Three quarks of masses 1, 5 and 8 with a Coulomb strength of 0.6

In the 3D continuum (ħ = 1), with no exchange symmetry imposed, H = p₁²/2 + p₂²/10 + p₃²/16 + Σ (rᵢⱼ − 0.6/rᵢⱼ). Bound the lowest energy E at zero total momentum.

Final and intermediate bounds are rounded outwards (lower ones down, upper ones up), with their coefficients rounded in the safe direction. Gaps come from the printed numbers.

1. Sharing the kinetic energy. Each of these momenta is conjugate to its pair's separation, and is squared using p₁ + p₂ + p₃ = 0:
k₁₂ = 0.8p₁ − p₂/5, k₁₂² = 0.8p₁² + p₂²/5 − 0.16p₃²
k₁₃ = 5p₁/6 − p₃/6, k₁₃² = 5p₁²/6 − 5p₂²/36 + p₃²/6
k₂₃ = 0.56p₂ − 0.44p₃, k₂₃² = −0.2464p₁² + 0.56p₂² + 0.44p₃²
The kinetic energy is at least 0.331k₁₂² + 0.323k₁₃² + 0.14k₂₃², term by term:
p₁²: 0.8·0.331 + (5/6)·0.323 − 0.2464·0.14 ≤ 1/2
p₂²: 0.2·0.331 − (5/36)·0.323 + 0.56·0.14 ≤ 0.1
p₃²: −0.16·0.331 + (1/6)·0.323 + 0.44·0.14 ≤ 1/16

2. The pairs. H is at least the sum of three pair Hamiltonians, each its ak² plus its potential. If φu > 0 and Q = r(h − ε)(φu)/φ ≥ 0, then h ≥ ε, by Barta's inequality. The polynomial u is the series solution of Q = 0, cut off and rounded down.
As 0.331 ≥ 1/3.03, pair 12 is at least h/3.03, with h = −∇² − 1.818/r + 3.03r.
ε = 2.26, φ = exp(−3.2r): Q = −ru″ − (2 − 6.4r)u′ + (4.582 − 12.5r + 3.03r²)u.
Then u = 1 + 2.29r + 2.10r² + 0.908r³ gives Q ≥ 0.002 + 0.04878r + 0.0112r² + 2.282r³ − 4.987r⁴ + 2.751r⁵ ≥ 0, as 4.987² ≤ 4·2.282·2.751.
As 0.323 ≥ 1/3.10, pair 13 is at least h/3.10, with h = −∇² − 1.86/r + 3.10r.
ε = 2.25, φ = exp(−3.2r): Q = −ru″ − (2 − 6.4r)u′ + (4.54 − 12.49r + 3.1r²)u.
Then u = 1 + 2.27r + 2.057r² + 0.8680r³ gives Q ≥ 0.0018r + 0.00008r² + 1.9513r³ − 4.4647r⁴ + 2.6908r⁵ ≥ 0, as 4.4647² ≤ 4·1.9513·2.6908.
As 0.14 ≥ 1/7.15, pair 23 is at least h/7.15, with h = −∇² − 4.29/r + 7.15r.
ε = −0.64, φ = exp(−4.2r): Q = −ru″ − (2 − 8.4r)u′ + (4.11 − 17r + 7.15r²)u.
Then u = 1 + 2.05r + 1.44r² gives Q ≥ 0.01 + 0.0055r + 2.410r² − 9.823r³ + 10.29r⁴ ≥ 0, as 9.823² ≤ 4·2.410·10.29.
So E ≥ 2.26/3.03 + 2.25/3.10 − 0.64/7.15 ≥ 1.382.

3. A Gaussian. Take ψ = exp(−(2r₁₂² + 3r₁₃² + 11r₂₃²)/2), and read its coefficients as conductances, with Laplacian
L = [5, −2, −3; −2, 13, −11; −3, −11, 14].
With node 3 grounded, its inverse is [13, 2; 2, 5]/61.
The resistances Rᵢⱼ are 14 (12), 13 (13) and 5 (23), over 61. Each component of rᵢⱼ has the variance Rᵢⱼ/2, so ⟨r⟩ = 2√(R/π) and ⟨1/r⟩ = 2/√(πR), while ⟨pᵢ²⟩ = 3Lᵢᵢ/2. The kinetic energy is (3/4)(5 + 13/5 + 14/8) = 7.0125, Σ⟨1/r⟩ = 2√(61/π)·(1/√14 + 1/√13 + 1/√5) ≥ 8.7408, and Σ⟨r⟩ = 2(√14 + √13 + √5)/√(61π) ≤ 1.3846.

4. The upper bound. Stretching that state by t gives ⟨H⟩ ≤ 7.0125/t² + 1.3846t − 5.2444/t. At t = 1.6, E ≤ 1.677.

Result: 1.382 ≤ E ≤ 1.677. The gap is 10.8% of the trial state's kinetic energy, 7.0125/1.6² ≈ 2.74. Exact pair levels, which guided each ε, would give 1.460, and a basis of Gaussians gives 1.515 (both uncertified).

Second case. With no exchange symmetry imposed, H = p₁²/2 + p₂²/10 + p₃²/16 + Σ (rᵢⱼ − 1/rᵢⱼ).

1. Sharing the kinetic energy.
k₁₂ = 5p₁/6 − p₂/6, k₁₂² = 5p₁²/6 + p₂²/6 − 5p₃²/36
k₁₃ = 7p₁/8 − p₃/8, k₁₃² = 7p₁²/8 − 7p₂²/64 + p₃²/8
k₂₃ = 0.54p₂ − 0.46p₃, k₂₃² = −0.2484p₁² + 0.54p₂² + 0.46p₃²
The kinetic energy is at least 0.319k₁₂² + 0.309k₁₃² + 0.148k₂₃², term by term:
p₁²: (5/6)·0.319 + (7/8)·0.309 − 0.2484·0.148 ≤ 1/2
p₂²: (1/6)·0.319 − (7/64)·0.309 + 0.54·0.148 ≤ 0.1
p₃²: −(5/36)·0.319 + (1/8)·0.309 + 0.46·0.148 ≤ 1/16

2. The pairs.
As 0.319 ≥ 1/3.14, pair 12 is at least h/3.14, with h = −∇² − 3.14/r + 3.14r.
ε = −0.12, φ = exp(−3.2r): Q = −ru″ − (2 − 6.4r)u′ + (3.26 − 10.12r + 3.14r²)u.
Then u = 1 + 1.63r + 0.937r² gives Q ≥ 0.0038r + 1.692r² − 4.365r³ + 2.942r⁴ ≥ 0, as 4.365² ≤ 4·1.692·2.942.
As 0.309 ≥ 1/3.24, pair 13 is at least h/3.24, with h = −∇² − 3.24/r + 3.24r.
ε = −0.26, φ = exp(−3.2r): Q = −ru″ − (2 − 6.4r)u′ + (3.16 − 9.98r + 3.24r²)u.
Then u = 1 + 1.58r + 0.854r² gives Q ≥ 0.0008r + 1.101r² − 3.404r³ + 2.766r⁴ ≥ 0, as 3.404² ≤ 4·1.101·2.766.
As 0.148 ≥ 1/6.76, pair 23 is at least h/6.76, with h = −∇² − 6.76/r + 6.76r.
ε = −8.70, φ = exp(−5.1r): Q = −ru″ − (2 − 10.2r)u′ + (3.44 − 17.31r + 6.76r²)u.
Then u = 1 + 1.72r + 1.025r² gives Q ≥ 0.0008r + 1.4228r² − 6.1156r³ + 6.929r⁴ ≥ 0, as 6.1156² ≤ 4·1.4228·6.929.
So E ≥ −0.12/3.14 − 0.26/3.24 − 8.70/6.76 ≥ −1.406.

3. A Gaussian. Take ψ = exp(−(2r₁₂² + 3r₁₃² + 13r₂₃²)/2), and read its coefficients as conductances, with Laplacian
L = [5, −2, −3; −2, 15, −13; −3, −13, 16].
With node 3 grounded, its inverse is [15, 2; 2, 5]/71.
The resistances Rᵢⱼ are 16 (12), 15 (13) and 5 (23), over 71. The kinetic energy is (3/4)(5 + 15/5 + 16/8) = 15/2, Σ⟨1/r⟩ = 2√(71/π)·(1/√16 + 1/√15 + 1/√5) ≥ 9.0839, and Σ⟨r⟩ = 2(√16 + √15 + √5)/√(71π) ≤ 1.3538.

4. The upper bound. Stretching that state by t gives ⟨H⟩ ≤ 15/(2t²) + 1.3538t − 9.0839/t. At t = 1.3, E ≤ −0.789.

Result: −1.406 ≤ E ≤ −0.789. The gap is 13.9% of the trial state's kinetic energy, (15/2)/1.3² ≈ 4.44. Exact pair levels would give −1.326, and a basis of Gaussians gives −1.199 (both uncertified).